The saturation field of a spin-(1, ½) Heisenberg strip with two sites, one triangle and one square per cell

Each cell n ∈ ℤ has spins aₙ and bₙ of lengths 1 and ½ (ħ = 1), and

H = H₀ − h Sᶻ_total, with H₀ = Σₙ [aₙ·bₙ + bₙ·aₙ₊₂ + aₙ·aₙ₊₁ + bₙ·bₙ₊₂].

Bracket h_sat, the least h at which the polarized state is a ground state.

Upper bounds are rounded up.

The polarized state has ⟨H₀⟩ = 2 × 1/2 + 1 + 1/4 = 2.25 per cell. A magnon (one spin lowered by a step) of momentum k costs an eigenvalue of h + T, where the Hermitian matrix T has

T_aa = −3 + 2 cos k, T_bb = −3 + cos 2k, T_ab = 0.5√2 (1 + e^(−2ik)).

With u = cos k, det(h + T) = h² + 2u²h + 2uh − 7h + 4u³ − 8u² − 8u + 12. This is h(h − 3) at k = 0 and h² − 7h + 8 at k = π. Over all k, the largest root in h occurs at k = π. Below it a magnon lowers the energy, so h_sat ≥ h₁ = (7 + √17)/2 ≈ 5.56155.

For each spin let ν = s − Sᶻ and β = S⁺/√(2s). Then, summing the quadratic form over sites, H = const + β†(h + T)β + V, with

V = Σₙ [ν(aₙ)ν(bₙ) + ν(bₙ)ν(aₙ₊₂) + ν(aₙ)ν(aₙ₊₁) + ν(bₙ)ν(bₙ₊₂) + (h − 3) ν(aₙ)(ν(aₙ) − 1)/2].

Every part is nonnegative at h₁, so h_sat = h₁ exactly.

For comparison, H is the sum of the translates of

K = (1/2) (a₂·b₂ + a₃·b₃) + b₁·a₃ + a₂·a₃ + b₁·b₃ − h[(1/2) (aᶻ₂ + aᶻ₃) + (1/3) (bᶻ₁ + bᶻ₂ + bᶻ₃)],

whose polarized state lies below all its states with 1, 2, 3 and 4 magnons beyond h ≈ 6.3462, 5.065, 4.063 and 3.187 respectively (no larger number needs more than the highest of these), so h_sat ≤ 6.347. Adding to K the best terms that cancel between translates gives 5.56156.

With coupling g on bₙ·bₙ₊₂, the cluster b₁…b₄ confirms each h₁ as h_sat to 0.00001:

g | h₁ | reached at
−1 | (7 + √17)/2 ≈ 5.5616 | k = π
0.25 | (7 + √17)/2 ≈ 5.5616 | k = π
0.5 | (7 + √17)/2 ≈ 5.5616 | k = π
1.5 | (7 + √17)/2 ≈ 5.5616 | k = π
2 | 6 | cos k = 0
3 | 8 | cos k = 0